How much do the electrons of Md³⁺ repel?

The mendelevium ion Md³⁺ has 98 electrons and a fixed nucleus, with H = Σᵢ(−½∇ᵢ² − 101/rᵢ) + W (continuum, nonrelativistic, atomic units), where W sums 1/rᵢⱼ over 4753 pairs. Bound ⟨W⟩ and ⟨Σ1/rᵢ⟩ in an exact ground state, of energy E.

Bounds are rounded outwards (lower ones down, upper ones up). The gap and percentages come from the printed numbers.

The Hartree–Fock determinant [Rn] 5f¹² ³H gives E ≤ −32029. So for any number t, a lower bound L on H + tW gives, in the ground state, t⟨W⟩ ≥ L − E ≥ L + 32029. Smearing the 98 electrons to Gaussians of width s lowers their repulsion, and their difference from a screening charge (charges q shaped like exp(−r²/a²)) has a positive Coulomb energy. Dropping that square gives Onsager's inequality W ≥ Σᵢu(rᵢ) − D, with u(r) = maxₛ[Σq erf(r/√(a² + s²))/r − 1/(√(2π)s)] and D = ΣΣqq′/√(π(a² + a′²)). That leaves independent electrons, whose lowest levels we add up. At t = 0, (q, a) = (3.8, 0.021), (15, 0.076), (38, 0.23), (39.6, 0.74) gives D ≤ 12303.46 (the unrounded sum of self-energies near 274, 1181, 2505, 845 and cross terms near 816, 705, 229, 2655, 901, 2191). At a few radii, with one term for each Gaussian and the smeared electron's self-energy last, adding the terms as rounded:

r | best s | u(r) | screened charge 101 − ru
0.01 | 0.011 | 171 + 219 + 186 + 60 − 36 = 600 | 95.0
0.03 | 0.016 | 113 + 208 + 185 + 60 − 25 = 541 | 84.8
0.1 | 0.034 | 38.0 + 136.6 + 173.7 + 60.0 − 11.7 = 396.6 | 61.3
0.3 | 0.081 | 12.7 + 50.0 + 116.3 + 56.9 − 4.9 = 231.0 | 31.7
1 | 0.28 | 3.80 + 15.00 + 38.00 + 36.67 − 1.42 = 92.05 | 9.0
3 | 1.2 | 1.27 + 5.00 + 12.66 + 13.17 − 0.33 = 31.77 | 5.7

Lower bounds on the filled levels of −½∇² − 101/r + u are 1s² −4515.37, 2s² −804.53, 2p⁶ −782.78, 3s² −212.01, 3p⁶ −200.71, 3d¹⁰ −179.11, 4s² −57.78, 4p⁶ −52.29, 4d¹⁰ −41.88, 4f¹⁴ −27.32, 5s² −14.17, 5p⁶ −11.86, 5d¹⁰ −7.71, 6s² −3.33, 6p⁶ −2.69, 5f¹² −2.66, so E ≥ −20217.76 − 12303.46 ≥ −32522. That gap, 493 or 1.5% of the upper bound's size, gets divided by t, so t can't be small, while a large t distorts the atom.

The ground state's kinetic energy is |E| (virial theorem), so rescaling it gives the sharper 2|E| − t⟨W⟩ ≤ 2√(|E||L|). As |E| − √(|E||L|) grows with |E| here, 32029 may stand for |E|. The table shows both versions.

t | L | ⟨W⟩, plain | ⟨W⟩, rescaled
−1 | −48557 | ≤ 16528 | ≤ 14815
−0.7 | −42897 | ≤ 15526 | ≤ 14394
−0.5 | −39506 | ≤ 14954 | ≤ 14171
−0.3 | −36435 | ≤ 14687 | ≤ 14214
−0.2 | −35037 | ≤ 15040 | ≤ 14703
−0.15 | −34376 | ≤ 15647 | ≤ 15371
−0.07 | −33362 | ≤ 19043 | ≤ 18849
0.07 | −31736 | ≥ 4185 | ≥ 4195
0.15 | −30919 | ≥ 7400 | ≥ 7465
0.2 | −30443 | ≥ 7930 | ≥ 8030
0.3 | −29558 | ≥ 8236 | ≥ 8401
0.5 | −28041 | ≥ 7976 | ≥ 8241
0.7 | −26844 | ≥ 7407 | ≥ 7733

At t = −0.5, with u and D multiplied by 0.5, (q, a) = (2.6, 0.017), (9.4, 0.054), (29.7, 0.14), (56.3, 0.36) gives 0.5D ≤ 8512.68 (the unrounded sum of self-energies near 79.3, 326, 1257, 1756 and cross terms near 244, 309, 229, 1050, 820, 2442) and, per electron, the lower bounds 1s² −4757.35, 2s² −994.02, 2p⁶ −981.98, 3s² −350.97, 3p⁶ −344.00, 3d¹⁰ −330.71, 4s² −158.26, 4p⁶ −154.31, 4d¹⁰ −146.77, 4f¹⁴ −136.11, 5s² −86.00, 5p⁶ −83.81, 5d¹⁰ −79.66, 5f¹⁴ −73.92, 5g⁶ −67.12, so H + tW ≥ −30992.34 − 8512.68 ≥ −39506. Hence ⟨W⟩ ≤ 2(32029 − √(32029 × 39506))/(−0.5) ≤ 14171.

At t = 0.3, with u and D multiplied by 1.3, (q, a) = (4.1, 0.022), (16.7, 0.085), (36.6, 0.28), (21.5, 0.94) gives 1.3D ≤ 11698.27 (the unrounded sum of self-energies near 396, 1702, 2481, 255 and cross terms near 1144, 784, 138, 3064, 558, 1177) and, per electron, the lower bounds 1s² −4424.90, 2s² −741.54, 2p⁶ −715.01, 3s² −173.92, 3p⁶ −160.82, 3d¹⁰ −135.78, 4s² −36.43, 4p⁶ −30.71, 4d¹⁰ −20.07, 4f¹⁴ −5.76, 5s² −4.75, 5p⁶ −2.88, 30 at the edge of the continuum −0.01, so H + tW ≥ −17859.04 − 11698.27 ≥ −29558. Hence ⟨W⟩ ≥ 2(32029 − √(32029 × 29558))/0.3 ≥ 8401.

So 8401 ≤ ⟨W⟩ ≤ 14171, around the determinant's 11873. The width is 49% of that value and 12 times the energy gap, and rescaling removed 11% of the plain interval. The virial theorem also gives 101⟨Σ1/rᵢ⟩ = ⟨W⟩ + 2|E|, so ⟨Σ1/rᵢ⟩ is between (8401 + 64058)/101 ≥ 717 and (14171 + 65044)/101 ≤ 785. The determinant has 2 × 100.4 + 2 × 23.9 + 6 × 24.0 + 2 × 9.5 + 6 × 9.5 + 10 × 9.4 + 2 × 4.4 + 6 × 4.3 + 10 × 4.2 + 14 × 4.0 + 2 × 2.1 + 6 × 2.0 + 10 × 1.8 + 12 × 1.4 + 2 × 0.9 + 6 × 0.8 ≈ 753, subshell by subshell. The ratio of repulsion to nuclear attraction, ⟨W⟩/(⟨W⟩ + 2|E|), lies between 0.114 and 0.182.